Conditions for an energy difference from 2-RDM bounds: two Si–C σ bonds and one Si–H σ bond of dimethylsilane with its Si–C3 bond stretched to 2.95 Å

Dimethylsilane (C₂H₈Si, SMILES C[SiH2]C, with its heavy atoms numbered from the left), with its Si–C3 bond stretched from 1.90 to 2.95 Å. Bond lengths in Å: C1–Si 1.90; Si–H8 1.47. We keep 6 electrons in 6 localized RHF/cc-pVDZ orbitals, and freeze the other 28. Filled in the mean field: 1 = σ(C1–Si), 2 = σ(Si–H8), 3 = σ(Si–C3). Empty: 4 = σ*(Si–C3), 5 = σ*(C1–Si), 6 = σ*(Si–H8).

H = Σ h_pq E_pq + ½ Σ (pq|rs)(E_pq E_rs − δ_qr E_ps), where E_pq = a_p†a_q + b_p†b_q, and a and b annihilate up and down electrons. Our bounds are for this finite model, defined by these rounded integrals, with h_pq = h_qp, (pq|rs) = (qp|rs) = (rs|pq) and all others zero. Repulsion integrals under 12 were replaced by their mean field. All energies are in millihartree.
h11 = −2181, h22 = −2145, h33 = −1646, h44 = −1519, h55 = −1498, h66 = −1499, h12 = −70, h13 = −40, h14 = −12, h15 = 76, h16 = −58, h23 = −41, h24 = −31, h25 = 65, h26 = −59, h34 = −210, h35 = 51, h36 = −53, h45 = 15, h46 = −49, h56 = 42
(11|11) = 598, (11|22) = 271, (11|33) = 222, (11|44) = 260, (11|55) = 466, (11|66) = 298, (22|22) = 591, (22|33) = 223, (22|44) = 254, (22|55) = 295, (22|66) = 493, (33|33) = 416, (33|44) = 379, (33|55) = 235, (33|66) = 237, (44|44) = 379, (44|55) = 266, (44|66) = 266, (55|55) = 419, (55|66) = 308, (66|66) = 459
(14|14) = 13, (15|15) = 101, (16|16) = 15, (24|24) = 14, (25|25) = 17, (26|26) = 111, (34|34) = 123, (36|36) = 12, (45|45) = 19, (46|46) = 17, (56|56) = 22
(11|14) = −25, (11|15) = 68, (11|16) = −12, (11|25) = −33, (11|26) = 42, (11|34) = 65, (11|35) = −26, (11|45) = −34, (11|46) = −15, (11|56) = −34, (22|15) = −44, (22|16) = 35, (22|24) = −17, (22|26) = −79, (22|34) = 65, (22|36) = 33, (22|45) = 17, (22|46) = 19, (22|56) = −12, (33|14) = 24, (33|15) = −28, (33|24) = 24, (33|26) = 27, (33|34) = −51, (33|46) = 12, (33|56) = 13, (44|14) = 19, (44|15) = −31, (44|24) = 17, (44|26) = 33, (44|34) = −34, (55|14) = −15, (55|15) = 42, (55|25) = −15, (55|26) = 40, (55|34) = 66, (55|45) = −18, (55|56) = −17, (66|15) = −41, (66|16) = 24, (66|26) = −60, (66|34) = 68, (66|36) = 22
(13|34) = 12, (14|15) = −18, (15|16) = −15, (15|34) = −14, (15|45) = −13, (23|26) = 13, (24|26) = 12, (25|56) = 16, (26|34) = 13, (35|45) = 13, (36|46) = 12

Let Δ be the energy of the lowest triplet with 6 electrons less that of the lowest singlet with 6, which is a spin gap within these orbitals. The difference of two lower bounds only estimates Δ. A rigorous window takes each lower bound against the other state's upper bound, so its width is the sum of the two gaps. Which conditions narrow it? The variational 2-RDM (two-electron reduced density matrix) lower bound, or bootstrap, is a semidefinite program. Its unknowns are the one- and two-body moments (expectation values), and it minimizes ⟨H⟩ under conditions that the true state meets. The moments that it finds, the minimizer, need not be those of any state. They can be taken real, and averaged over spin rotations. For an open shell, averaging over rotations makes the program smaller but the bound weaker. We start with the sum rules ⟨N⟩ = 6, ⟨E_pq N⟩ = 6⟨E_pq⟩ and ⟨S²⟩ = 0 for the singlet, or ⟨N⟩ = 6, ⟨E_pq N⟩ = 6⟨E_pq⟩ and ⟨S²⟩ = 2 for the triplet, and with ⟨O†O⟩ ≥ 0 for every O that removes two electrons (the P condition), adds two (Q) or moves one (G). At each step we try further conditions, going on to larger ones, up to a limit, if none gains much. We shortlist them by their results, and from that list keep for both states the cheapest that narrows the window at least nine tenths as much as the best. Where a cost differs between the states we give the larger.

For orbital 1, say, α1 = a1†a1, β1 = b1†b1, α1′ = 1 − α1, n1 = E11, m1 = 2 − n1, q1 = n1 − 1, S1 is its spin, and z1, s1 and d1 project on zero, single and double occupation. Numbers are computed in floating point unless they are called proved. Proved bounds are rounded outwards. Unproved energies and gains can be off by 1 in their last digit, as we round them so that they add up. Working uses the printed numbers, an expectation value given without working uses the unrounded moments, and a 0 may be a small number rounded.

The upper bounds come from trial states. Their main configurations are given as the number of electrons in each orbital, with their weights rounded down.
With 6 electrons, the lowest singlet eigenvector is at −7528.692, with 222000 91.5%, 220200 6.6%, 202002 0.71%, 022020 0.56%, 211200 0.06%, 220101 0.05%.
With 6 electrons, the lowest triplet eigenvector is at −7428.969, with 221100 95.1%, 212100 1.3%, 221001 0.83%, 201102 0.71%, 122100 0.67%, 021120 0.60%.
They put Δ at 99.723.

Step 1. P, Q and G leave gaps of 2.394 and 5.601. So the difference of the two lower bounds has an error of −3.207, and the window on Δ has width 7.995.

We look at the singlet. We show a few of the moments, rounded, in units of 10⁻⁴. We mostly pick ones that differ a lot from the trial state's, or that a test below depends on.
moment | meaning | trial state | minimizer
d6 | σ*(Si–H8) doubly occupied | 79 | 94
m1m3 | holes in σ(C1–Si) times holes in σ(Si–C3) | 28 | 187
m3n5 | holes in σ(Si–C3) times electrons in σ*(C1–Si) | 24 | 193
n4n5 | electrons in σ*(Si–C3) times electrons in σ*(C1–Si) | 28 | 183
E51² | a pair from σ(C1–Si) to σ*(C1–Si) | −1563 | −1658
E62² | a pair from σ(Si–H8) to σ*(Si–H8) | −1744 | −1834
E64m1 | an electron from σ*(Si–C3) to σ*(Si–H8), times holes in σ(C1–Si) | 10 | −79
Against the trial state, the minimizer changes the terms of H that move no electrons by +4.12. Among the others, it saves most on moving a pair from σ(Si–H8) to σ*(Si–H8) (−1.00), then a pair from σ(C1–Si) to σ*(C1–Si) (−0.96), then two electrons from σ(Si–H8) and σ(Si–C3) to σ*(Si–C3) and σ*(Si–H8) (−0.49).
With K = n4 + n5 + n6 electrons excited, ⟨K(K − 1)⟩/⟨K⟩ would be 1 for double excitations alone. It is 1.05 in the trial state and 1.47 in the minimizer, whose excitations come in larger bunches.

To find the numbered tests, we scan thousands of simple inequalities at the minimizer, and pick a few that it breaks, favouring short ones with a large estimated gain. For contrast, we sometimes add one that it meets.

Erdahl's T2 condition is ⟨O†O + OO†⟩ ≥ 0 for any sum O of products of a creator followed by two annihilators. The three-body terms cancel.
(1) This tests the amplitude for moving an electron from σ*(Si–C3) to σ*(Si–H8) with the T2 operators u = b6†a1a6, v = b6†a1a5 and w = b4†a1a6, writing (u,v) for ⟨u†v + vu†⟩.
(u,u) = ⟨α1α6β6′ + α1′α6′β6⟩ = ⟨½ n6 − d6 + ⅔ S1·S6⟩ = ½(200) − 94 + ⅔(0) = 6
(v,v) = ⟨α1α5β6′ + α1′α5′β6⟩ = ⟨½ n5 − ¼ m1n5 + ¼ m1n6 − ¼ n5n6 + ⅓ S1·S5 + ⅓ S1·S6 + ⅓ S5·S6⟩ = ½(167) − ¼(324) + ¼(131) − ¼(137) + ⅓(−1) + ⅓(0) + ⅓(0) ≈ 0.7
(w,w) = ⟨α1β4′α6 + α1′β4α6′⟩ = ⟨½ n6 + ¼ m1n4 − ¼ m1n6 − ¼ n4n6 + ⅓ S1·S4 + ⅓ S1·S6 + ⅓ S4·S6⟩ = ½(200) + ¼(202) − ¼(131) − ¼(127) + ⅓(0) + ⅓(0) + ⅓(−8) ≈ 83
(u,v) = ⟨a6†a5 − a6†a5α1′ − a6†a5β6⟩ = ⟨½ E65 − ½ E65n6 − ⅙ E65m1 − ⅙ E61E15⟩ = ½(−18) − ½(−11) − ⅙(−56) − ⅙(−26) ≈ 10.2
(u,w) = ⟨b6†b4α1′ − b6†b4α6⟩ = ⟨−½ E64n6 + ⅓ E64m1 − ⅙ E61E14⟩ = −½(27) + ⅓(−79) − ⅙(−31) ≈ −35
(v,w) = ⟨−a6†b6†b4a5⟩ = ⟨−½ E64E65⟩ = −½(−8) = 4
For O = 3u − 2v + w, (O,O) = 9(6) + 4(0.7) + 83 − 12(10.2) + 6(−35) − 4(4) ≈ −209, which is impossible. The trial state gives 78.

(2) An orbital that is empty or doubly occupied acts as a spin ½ (Anderson's pseudospin), which adding a pair flips. W = ¼[(n1 − 1)(n2 − 1) + (E12² + E21²)] is a product of the pseudospins of σ(C1–Si) and σ(Si–H8). It is ¼ or −¾ if neither is singly occupied, and otherwise 0. So W ≤ ¼(1 − s2).
⟨¼(1 − s2) − W⟩ = ⟨¼ m1 + ½ z2 − ¼ m1m2 − ½ E21²⟩ = ¼(182) + ½(99) − ¼(115) − ½(73) = 29.75, so it holds. The trial state gives 64.

We look at the triplet.
moment | meaning | trial state | minimizer
q4 | excess electrons in σ*(Si–C3) | −68 | −463
s4 | σ*(Si–C3) singly occupied | 9883 | 9424
m1n5 | holes in σ(C1–Si) times electrons in σ*(C1–Si) | 271 | 445
S1·S4 | spin correlation of σ(C1–Si) and σ*(Si–C3) | 17 | 71
E62² | a pair from σ(Si–H8) to σ*(Si–H8) | −1679 | −2080
Against the trial state, the minimizer changes the terms of H that move no electrons by +9.05. Among the others, it saves most on moving a pair from σ(Si–H8) to σ*(Si–H8) (−4.46), then a pair from σ(C1–Si) to σ*(C1–Si) (−3.70), then a pair from σ(Si–C3) to σ*(Si–C3) (−2.85).

(3) The spin of σ*(Si–C3) can couple to σ(C1–Si) only while that holds one electron, and S1·S4 is −¾ in a singlet and ¼ in a triplet. So S1·S4 ≤ ¼ s1.
⟨¼ s1 − S1·S4⟩ = ¼(84) − 71 = −50, which is impossible. The trial state gives 1.5.

(4) An odd number of electrons in σ(C1–Si), σ(Si–C3) and σ*(C1–Si) leaves a net spin. With Y = m1 − q3 − n5 and T = S1 − S3 + S5, Y + 2Tz is odd, so its square is at least 1, and averaging over rotations gives 3Y² + 4T² ≥ 3.
⟨Y²⟩ = ⟨1 + m1 + n5 + 2 z1 − s3 + 2 d5 − 2 m1q3 − 2 m1n5 + 2 q3n5⟩ = 10000 + 310 + 236 + 2(113) − 9298 + 2(106) − 2(83) − 2(445) + 2(2) = 634
⟨T²⟩ = ⟨¾ s1 + ¾ s3 + ¾ s5 − 2 S1·S3 + 2 S1·S5 − 2 S3·S5⟩ = ¾(84) + ¾(9298) + ¾(23) − 2(53) + 2(2) − 2(52) ≈ 6848
⟨3Y² + 4T² − 3⟩ = 3(634) + 4(6848) − 30000 = −706, which is impossible. The trial state gives 77.

T1 is like T2, but for products of three annihilators. Braces limit O to some orbitals. Three sets in braces give the orbitals for each of O's three factors. Doublet or quartet limits O to that spin. We can ask that a few orbitals have a positive reduced density matrix, with only the electron numbers and spins that the other orbitals can complete. Its higher moments are new unknowns, shared with any other condition on those orbitals.
A condition's cost is its number of Lagrange multipliers: one for an equation or inequality, and r(r + 1)/2 for each spin block with r rows, which makes 2034 for P, Q and G. Its gain is the rise in the bound when we add it and solve again.
To search for good orbitals for a type of condition, we estimate the gains of many choices for one state, solve with up to three of the most promising, and list the best for that state. Other candidates may just take the orbitals of a numbered test. In all we solve with 18 conditions, and list 10.
condition | cost | singlet's gain | triplet's gain | error | width
(3) alone | 1 | 0.000 | 0.493 | −2.714 | 7.502
(4) alone | 1 | 0.000 | 0.525 | −2.682 | 7.470
(1) with any coefficients | 6 | 0.151 | 0.000 | −3.358 | 7.844
(3) for every choice of orbitals | 30 | 0.000 | 1.978 | −1.229 | 6.017
T2 on {4,6} | 39 | 0.004 | 0.472 | −2.739 | 7.519
T2 on {4,6}†{1}{5,6} | 46 | 0.198 | 0.812 | −2.593 | 6.985
(4) for every choice of orbitals | 60 | 0.001 | 0.778 | −2.430 | 7.216
density matrix of {4,5,6} | 105 | 0.440 | 2.460 | −1.187 | 5.095
doublet T1 on {1,2}{5,6}{3,4,6} | 253 | 0.316 | 2.831 | −0.692 | 4.848
doublet T2 on {1,3,4}†{1,3}{4,5} | 300 | 0.087 | 1.313 | −1.981 | 6.595
We keep the density matrix of {4,5,6}, and the gaps become 1.954 and 3.141.

Step 2. The triplet has the larger gap.
moment | meaning | trial state | minimizer
d5 | σ*(C1–Si) doubly occupied | 66 | 86
s3 | σ(Si–C3) singly occupied | 9773 | 9623
s4 | σ*(Si–C3) singly occupied | 9883 | 9755
S3·S5 | spin correlation of σ(Si–C3) and σ*(C1–Si) | 1 | 21
E62² | a pair from σ(Si–H8) to σ*(Si–H8) | −1679 | −1847

The negative eigenvalues of the whole T1 matrix, over spin orbitals, add up to −892 in those units, with most weight on products of the orbitals 135 (12%), 246 (12%), 126 (11%) and 236 (10%). Those of T2 add up to −3322, led by 5†26 (4%), 6†15 (4%), 2†24 (4%) and 4†26 (3%).

(5) W = S4·S5 − 3 S3·S5 vanishes unless σ*(C1–Si) has an unpaired electron. If only orbital 4 has one too, W ≥ −¾, and if only 3 has, W ≥ −¾. If both have, W is −½ in the quartet and ½ ± ½√13 in the doublets. So, rounding down, W ≥ −(11/8) s5.
⟨(11/8) s5 + S4·S5 − 3 S3·S5⟩ = (11/8)(13) + (−5) − 3(21) ≈ −50, which is impossible. The trial state gives 10.6.

(6) This tests the amplitude for moving an electron from σ(Si–C3) to σ*(Si–C3) with the T2 operators u = b5†b3a5, v = α5a4 and w = β5a4.
(u,u) = ⟨β3α5β5′ + β3′α5′β5⟩ = ⟨½ n5 − d5 − ⅔ S3·S5⟩ = ½(184) − 86 − ⅔(21) = −8, which is already impossible
(v,v) = ⟨α4α5 + α4′α5⟩ = ⟨½ n5⟩ = ½(184) = 92
(w,w) = ⟨α4β5 + α4′β5⟩ = ⟨½ n5⟩ = ½(184) = 92
(u,v) = ⟨−a4†b5†b3a5⟩ = ⟨−⅙ E43n5 − ⅓ E53E45⟩ = −⅙(−10) − ⅓(−31) = 12
(u,w) = ⟨a4†b5†b3a5⟩ = ⟨⅙ E43n5 + ⅓ E53E45⟩ = ⅙(−10) + ⅓(−31) = −12
(v,w) = ⟨α5β5⟩ = ⟨d5⟩ = 86
For O = 3u − v + w, (O,O) = 9(−8) + 92 + 92 − 6(12) + 6(−12) − 2(86) = −204, which is impossible. The trial state gives 52.

We solve with 17 conditions, and list 8.
condition | cost | singlet's gain | triplet's gain | error | width
(6) with any coefficients | 6 | 0.000 | 0.077 | −1.110 | 5.018
T2 on {5}†{5}{3,4} | 13 | 0.000 | 0.094 | −1.093 | 5.001
T2 on {1,3,4,5,6}†{1}{5} | 70 | 0.027 | 0.133 | −1.081 | 4.935
density matrix of {3,4,5} | 105 | 0.067 | 0.172 | −1.082 | 4.856
density matrix of {2,3,4} | 105 | 0.096 | 0.250 | −1.033 | 4.749
doublet T2 on {3,4}†{5}{1,3,4,5} | 105 | 0.004 | 0.157 | −1.034 | 4.934
doublet T1 on {2,3}{4,6}{1,2,3,4,6} | 300 | 0.502 | 0.489 | −1.200 | 4.104
doublet T1 on {1,2}{5,6}{1,2,3,4} | 300 | 0.228 | 0.960 | −0.455 | 3.907
We keep doublet T1 on {1,2}{5,6}{1,2,3,4}, and the gaps become 1.726 and 2.181.

Step 3. The triplet has the larger gap.
moment | meaning | trial state | minimizer
m1m2 | holes in σ(C1–Si) times holes in σ(Si–H8) | 8 | 103
m1n6 | holes in σ(C1–Si) times electrons in σ*(Si–H8) | 14 | 115
m2n6 | holes in σ(Si–H8) times electrons in σ*(Si–H8) | 331 | 389
E64 | an electron from σ*(Si–C3) to σ*(Si–H8) | 949 | 983
E62² | a pair from σ(Si–H8) to σ*(Si–H8) | −1679 | −1771

(7) This tests the amplitude for moving an electron from σ*(Si–C3) to σ*(Si–H8) with the T1 operators u = a1a2b6, v = a2b3a6 and w = a1a2b4.
(u,u) = ⟨α1α2β6 + α1′α2′β6′⟩ = ⟨½ n6 + ¼ m1m2 − ¼ m1n6 − ¼ m2n6 + ⅓ S1·S2 − ⅓ S1·S6 − ⅓ S2·S6⟩ = 46
(v,v) = ⟨α2β3α6 + α2′β3′α6′⟩ = ⟨¼ m2 + ¼ n6 − ¼ m2q3 − ¼ m2n6 + ¼ q3n6 − ⅓ S2·S3 + ⅓ S2·S6 − ⅓ S3·S6⟩ = 19
(w,w) = ⟨α1α2β4 + α1′α2′β4′⟩ = ⟨½ − ¼ m1 − ¼ m2 + ½ q4 + ¼ m1m2 − ¼ m1q4 − ¼ m2q4 + ⅓ S1·S2 − ⅓ S1·S4 − ⅓ S2·S4⟩ = 4795
(u,v) = ⟨a6†b3†b6a1⟩ = ⟨⅙ E31n6 + ⅓ E61E36⟩ = 5
(u,w) = ⟨b6†b4 − b6†b4α1′ − b6†b4α2′⟩ = ⟨½ E64 − ⅓ E64m1 − ⅓ E64m2 + ⅙ E61E14 + ⅙ E62E24⟩ = 491
(v,w) = ⟨a6†b3†b4a1⟩ = ⟨⅙ E31E64 + ⅓ E61E34⟩ = −34
For O = 10u − 3v − w, (O,O) = 100(46) + 9(19) + 4795 − 60(5) − 20(491) + 6(−34) = −758, which is impossible. The trial state gives 548.

We solve with 29 conditions, and list 11.
condition | cost | singlet's gain | triplet's gain | error | width
(7) with any coefficients | 6 | 0.000 | 0.031 | −0.424 | 3.876
T2 on {2,3} | 39 | 0.000 | 0.043 | −0.412 | 3.864
T1 on {2}{1,3}{4,6} | 46 | 0.013 | 0.123 | −0.345 | 3.771
density matrix of {2,3,4} | 105 | 0.089 | 0.202 | −0.342 | 3.616
doublet T1 on {2}{1,3,6}{2,4,6} | 105 | 0.147 | 0.291 | −0.311 | 3.469
doublet T1 on {2,3}{4,6}{1,2,3,4,6} | 300 | 0.399 | 0.343 | −0.511 | 3.165
doublet T2 on {1,2,3,4,6}†{2}{2,3,6} | 325 | 0.069 | 0.156 | −0.368 | 3.682
T2 on {2,3,6} | 423 | 0.048 | 0.110 | −0.393 | 3.749
T1 on {4,6}{1,3,6}{1,2,3,5} | 771 | 0.499 | 0.519 | −0.435 | 2.889
quartet T2 on {1,4,5,6}†{1,4,5,6}{2,4,5,6} | 820 | 0.296 | 0.098 | −0.653 | 3.513
T1 on {1,2,3,4,6} | 875 | 0.753 | 0.774 | −0.434 | 2.380
We keep T1 on {1,2,3,4,6}, and the gaps become 0.973 and 1.407.

Step 4. The triplet has the larger gap.
moment | meaning | trial state | minimizer
m1m2 | holes in σ(C1–Si) times holes in σ(Si–H8) | 8 | 86
m1n6 | holes in σ(C1–Si) times electrons in σ*(Si–H8) | 14 | 85
m2n5 | holes in σ(Si–H8) times electrons in σ*(C1–Si) | 10 | 89
E54 | an electron from σ*(Si–C3) to σ*(C1–Si) | 85 | 65
E62² | a pair from σ(Si–H8) to σ*(Si–H8) | −1679 | −1726

T2′ extends T2 by letting each of its two squares add its own single annihilators, on any of the same orbitals, to O.
We solve with 25 conditions, and list 9.
condition | cost | singlet's gain | triplet's gain | error | width
density matrix of {2,4,5} | 105 | 0.048 | 0.076 | −0.406 | 2.256
doublet T1 on {1,4}{1,5}{2,3,4,5} | 253 | 0.096 | 0.139 | −0.391 | 2.145
quartet T2 on {1,2,3,4,5,6}†{1,3,5}{2,3,5} | 666 | 0.108 | 0.044 | −0.498 | 2.228
T2 on {1,3,5}†{5,6}{1,3,4} | 837 | 0.070 | 0.019 | −0.485 | 2.291
density matrix of {1,2,5,6} | 860 | 0.238 | 0.373 | −0.299 | 1.769
T1 on {1,2,4,5,6} | 875 | 0.331 | 0.307 | −0.458 | 1.742
doublet T2 on {1,2,5}†{1,3,5}{1,4,5} | 903 | 0.049 | 0.074 | −0.409 | 2.257
T1 on {1,2,3}{1,2,3,5,6}{2,3,4,5,6} | 1960 | 0.586 | 0.692 | −0.328 | 1.102
T2′ on {1,2,3,4,5,6}†{1,2}{1,2,5} | 2001 | 0.145 | 0.212 | −0.367 | 2.023
We keep T1 on {1,2,3}{1,2,3,5,6}{2,3,4,5,6}, and the gaps become 0.387 and 0.715.

Step 5. The triplet has the larger gap.
moment | meaning | trial state | minimizer
m1m2 | holes in σ(C1–Si) times holes in σ(Si–H8) | 8 | 62
m2n5 | holes in σ(Si–H8) times electrons in σ*(C1–Si) | 10 | 67
n5n6 | electrons in σ*(C1–Si) times electrons in σ*(Si–H8) | 6 | 50
E54 | an electron from σ*(Si–C3) to σ*(C1–Si) | 85 | 84
E62² | a pair from σ(Si–H8) to σ*(Si–H8) | −1679 | −1702

We solve with 16 conditions, and list 9.
condition | cost | singlet's gain | triplet's gain | error | width
T2 on {3,4,5} | 423 | 0.004 | 0.000 | −0.332 | 1.098
density matrix of {2,3,4,5} | 860 | 0.034 | 0.116 | −0.246 | 0.952
quartet T2 on {1,2,5,6}†{1,3,4,5,6}{2,3,4,5,6} | 1830 | 0.039 | 0.009 | −0.358 | 1.054
doublet T2 on {1,4,5,6}†{1,5}{1,3,4,5,6} | 2080 | 0.006 | 0.033 | −0.301 | 1.063
doublet T1 | 2485 | 0.144 | 0.231 | −0.241 | 0.727
all of T1 | 2695 | 0.144 | 0.231 | −0.241 | 0.727
T2′ on {1,2,4,5,6}†{1,3,4}{4,5,6} | 5573 | 0.013 | 0.030 | −0.311 | 1.059
T2′ on {1,2,4,5,6} | 10455 | 0.063 | 0.190 | −0.201 | 0.849
T2′ on {1,2,3,4,5,6}†{1,2,5,6}{1,2,4,5,6} | 14076 | 0.159 | 0.444 | −0.043 | 0.499
We keep T2′ on {1,2,3,4,5,6}†{1,2,5,6}{1,2,4,5,6}, and the gaps become 0.228 and 0.271.

For comparison, P, Q and G would leave 0.246 and 0.494 with all of T1 at a cost of 2695, or 0.018 and 0.106 with all of T2′ at a cost of 30201.

For the member of the multiplet with Sz = S, which S₊ annihilates, instead of the average over rotations, P, Q and G alone would cost 5772 and leave an energy gap of 0.549 for the triplet.

For the conditions that we kept, the Lagrange multipliers write H as a constant plus terms with nonnegative expectation values (a sum-of-squares certificate, too long to print). Rounding them and the trial states, checking in exact arithmetic and rounding the result outwards proves −7528.921 ≤ E(singlet) ≤ −7528.692 and −7429.241 ≤ E(triplet) ≤ −7428.968.
So 99.451 ≤ Δ ≤ 99.953.